The transverse-field Ising model on a polyhedron of 8 triangles and 2 quadrilaterals, at Γ = 1.5

With Pauli matrices on 8 sites, H = C − Γ Σ Xᵢ and C = Σ J ZᵢZⱼ over 16 bonds:
J = 2 on 1–2, 1–6, 2–8, 3–4, 3–7, 4–5, 5–7, 6–8
J = −1 on 1–4, 2–3, 2–4, 2–7, 4–6, 5–6, 6–7, 7–8
Bound the lowest energy E₀.

Bounds are rounded outwards (lower ones down, upper ones up), and the values g(b) are rounded down before they are summed. Errors come from the printed bounds.

C is least, −16, in 4 configurations, such as {2,3,5,6} down, which frustrates 2–4, 2–7, 4–6, 6–7. So −16 − 8×1.5 = −28 ≤ E₀ ≤ −16. Give each site half of its bonds' energy, of size at most ½Σ|J|. Xᵢ anticommutes with that, so E₀ ≥ −4×√(1.5² + 2.5²) − 4×√(1.5² + 3.5²) ≥ −26.894. That ignores frustration. Sharing out only 0.45C, and bounding the rest by C's minimum, E₀ ≥ −0.55×16 − 4×√(1.5² + 1.125²) − 4×√(1.5² + 1.575²) ≥ −25.000.

No off-diagonal element is positive, so E₀ ≥ min Hψ/ψ over configurations, for any ψ > 0 (Barta). Take ψ = r^(C/2) with r = 0.805. If flipping site i raises C by 2bᵢ, then Hψ/ψ = Σ g(bᵢ) with g(b) = −b/2 − 1.5×0.805ᵇ, which is at least −3.829 at b = 7, −3.008 at 5, −2.283 at 3, −1.708 at 1, −1.364 at −1, −1.376 at −3, −1.938 at −5, −3.348 at −7. The worst configuration at each value of C:
C | configurations | down spins of the worst | Hψ/ψ
−16 | 4 | {2,3,5,6} | 4g(5) + 4g(3) ≥ −21.164
−10 | 16 | {1,3,5} | g(7) + g(5) + 3g(3) + 2g(1) + g(−3) ≥ −18.478
−8 | 16 | {1,2,3,5} | 2g(5) + 2g(3) + 2g(1) + 2g(−1) ≥ −16.726
−6 | 16 | {2,3,6} | 3g(5) + g(3) + g(1) + 2g(−1) + g(−5) ≥ −17.681
−4 | 24 | {3,5} | 2g(7) + 2g(3) + 4g(−3) ≥ −17.728
−2 | 32 | {1,2,3} | g(5) + g(3) + 2g(1) + 3g(−1) + g(−3) ≥ −14.175
0 | 40 | {2,3,4,5} | 2g(5) + 2g(1) + 2g(−1) + 2g(−5) ≥ −16.036
2 | 40 | {1} | 3g(3) + g(−1) + 4g(−3) ≥ −13.717
4 | 24 | {2,6} | 2g(5) + 2g(1) + 4g(−5) ≥ −17.184
6 | 8 | {2} | 3g(1) + g(−1) + 3g(−3) + g(−5) ≥ −12.554
8 | 18 | {1,2} | g(3) + g(1) + g(−1) + 3g(−3) + 2g(−5) ≥ −13.359
10 | 8 | {3,4,5} | g(7) + 2g(−1) + g(−3) + 3g(−5) + g(−7) ≥ −17.095
14 | 8 | {1,2,6} | g(5) + 2g(−3) + 4g(−5) + g(−7) ≥ −16.86
24 | 2 | {3,4,5,7} | 4g(−5) + 4g(−7) ≥ −21.144
So Barta's bound is E₀ ≥ −21.164.

The eigenvector certifies −18.78044 ≤ E₀ ≤ −18.78043. It has mean X ≈ 0.50, and weight ≈ 0.61 on the 4 minima of C. Optimized Barta and Rayleigh bounds, with sizes counted after symmetry, and errors from that upper end relative to the 2.78043 that it gains below −16:
  log ψ ∝ C (1 parameter): −21.157 (85%) and −18.528 (9.1%)
  a weight per bond (3 parameters): −20.382 (58%) and −18.585 (7.0%)
  + ZᵢZⱼ at distance 2 (7 parameters): −19.069 (10%) and −18.764 (0.59%)
  + any function of each bᵢ (12 parameters): −18.903 (4.4%) and −18.767 (0.48%)
Minimizing ⟨H⟩ subject only to ⟨O†O⟩ ≥ 0 needs no enumeration. It gives −19.487 (25%; 23 moments) with O spanned by 1 and single Paulis, −19.483 (25%; 47 moments) with bond ZZ too and −18.7839 (0.12%; 260 moments, 0.3 s) with all bond strings.

The two simple lower bounds at other fields, each retuned, with wC shared out among the sites and the rest bounded by C's minimum:
Γ | w | anticommutation ≥ | r | Barta ≥ | E₀ ≤
0.25 | 0.1 | −17.54 | 0.62 | −16.33 | −16.06
1 | 0.3 | −22.00 | 0.761 | −18.79 | −17.15
3 | 0.9 | −34.00 | 0.8745 | −30.17 | −27.31
10 | 1 | −83.62 | 0.9539 | −82.32 | −80.96